The transverse-field Ising model on an elongated pentagonal pyramid, at Γ = 4

With Pauli matrices on 11 sites, H = C − Γ Σ Xᵢ and C = Σ J ZᵢZⱼ over 20 bonds:
J = 1 on the path 1–2–…–5, the path 6–7–…–10, 1–5, 1–6, 1–11, 2–7, 2–11, 3–8, 3–11, 4–9, 4–11, 5–10, 5–11, 6–10
Bound the lowest energy E₀.

Bounds are rounded outwards (lower ones down, upper ones up), and the values g(b) are rounded down before they are summed. Errors come from the printed bounds.

C is least, −12, in 10 configurations, such as {2,4,5,6,8} down, which frustrates 1–11, 3–11, 4–5, 9–10. So −12 − 11×4 = −56 ≤ E₀ ≤ −44, the energy with every X = 1. Give each site half of its bonds' energy, of size at most ½Σ|J|. Xᵢ anticommutes with that, so E₀ ≥ −5×√(4² + 1.5²) − 5×√(4² + 2²) − √(4² + 2.5²) ≥ −48.438.

No off-diagonal element is positive, so E₀ ≥ min Hψ/ψ over configurations, for any ψ > 0 (Barta). Take ψ = r^(C/2) with r = 0.893. If flipping site i raises C by 2bᵢ, then Hψ/ψ = Σ g(bᵢ) with g(b) = −b/2 − 4×0.893ᵇ, which is at least −4.772 at b = 5, −4.544 at 4, −4.349 at 3, −4.19 at 2, −4.072 at 1, −4 at 0, −3.98 at −1, −4.016 at −2, −4.118 at −3, −4.291 at −4, −4.544 at −5. The worst configuration at each value of C:
C | configurations | down spins of the worst | Hψ/ψ
−12 | 10 | {2,4,5,6,8} | g(4) + 3g(3) + 4g(2) + 3g(1) ≥ −46.567
−10 | 30 | {3,5,6,7,9} | 2g(4) + 3g(3) + g(2) + 2g(1) + 2g(0) + g(−1) ≥ −46.449
−8 | 60 | {2,4,6,8} | 2g(4) + 3g(3) + g(2) + g(1) + g(0) + 2g(−1) + g(−2) ≥ −46.373
−6 | 120 | {1,2,3,5,6,7,9} | 4g(3) + 3g(2) + 2g(−1) + 2g(−2) ≥ −45.958
−4 | 260 | {2,3,5…9} | g(4) + g(3) + 2g(2) + 3g(1) + 2g(0) + 2g(−3) ≥ −45.725
−2 | 430 | {2,5,6} | 2g(4) + g(3) + g(2) + 2g(1) + g(−1) + 2g(−2) + 2g(−3) ≥ −46.019
0 | 392 | {2,6,8} | g(4) + 3g(3) + 2g(0) + 2g(−1) + g(−3) + 2g(−4) ≥ −46.251
2 | 240 | {1,6,7,9} | g(3) + g(2) + 3g(1) + g(0) + g(−1) + 2g(−2) + g(−3) + g(−4) ≥ −45.176
4 | 220 | {1,3} | 2g(4) + g(0) + 3g(−1) + 2g(−2) + 3g(−3) ≥ −45.414
6 | 170 | {2,6} | g(4) + g(3) + g(1) + g(0) + g(−1) + g(−2) + 3g(−3) + 2g(−4) ≥ −45.897
8 | 60 | {6,8} | 2g(3) + g(1) + 2g(−1) + 2g(−2) + 3g(−4) + g(−5) ≥ −46.179
10 | 24 | {1…10} | g(5) + 5g(−2) + 5g(−3) ≥ −45.442
12 | 20 | {1} | g(4) + g(−1) + 2g(−2) + 5g(−3) + 2g(−4) ≥ −45.728
14 | 10 | {6} | g(3) + 2g(−1) + g(−2) + 2g(−3) + 4g(−4) + g(−5) ≥ −46.269
20 | 2 | {} | 5g(−3) + 5g(−4) + g(−5) ≥ −46.589
So Barta's bound is E₀ ≥ −46.589.

The eigenvector certifies −45.19056 ≤ E₀ ≤ −45.19055. It has mean X ≈ 0.97, and weight ≈ 0.021 on the 10 minima of C. Optimized Barta and Rayleigh bounds, with sizes counted after symmetry, and errors from that upper end relative to the 1.19055 that it gains below −44:
  log ψ ∝ C (1 parameter): −46.568 (116%) and −45.174 (1.4%)
  a weight per bond (4 parameters): −46.267 (90%) and −45.177 (1.1%)
  + ZᵢZⱼ at distance 2 (8 parameters): −45.326 (11%) and −45.19025 (0.025%)
  + all ZᵢZⱼ (9 parameters): −45.274 (7.0%) and −45.19049 (<0.01%)
  + any function of each bᵢ (15 parameters): −45.214 (2.0%) and −45.19054 (<0.01%)
Minimizing ⟨H⟩ subject only to ⟨O†O⟩ ≥ 0 needs no enumeration. It gives −45.215 (2.1%; 30 moments) with O spanned by 1 and single Paulis, −45.215 (2.1%; 69 moments) with bond ZZ too and −45.19102 (0.039%; 441 moments, 0.6 s) with all bond strings.

The two simple lower bounds at other fields, each retuned, with wC shared out among the sites and the rest bounded by C's minimum:
Γ | w | anticommutation ≥ | r | Barta ≥ | E₀ ≤
0.25 | 0.1 | −14.22 | 0.52 | −12.79 | −12.22
1 | 0.4 | −20.85 | 0.718 | −17.60 | −15.84
3 | 1 | −38.71 | 0.8647 | −36.26 | −34.58
10 | 1 | −111.86 | 0.953 | −111.14 | −110.48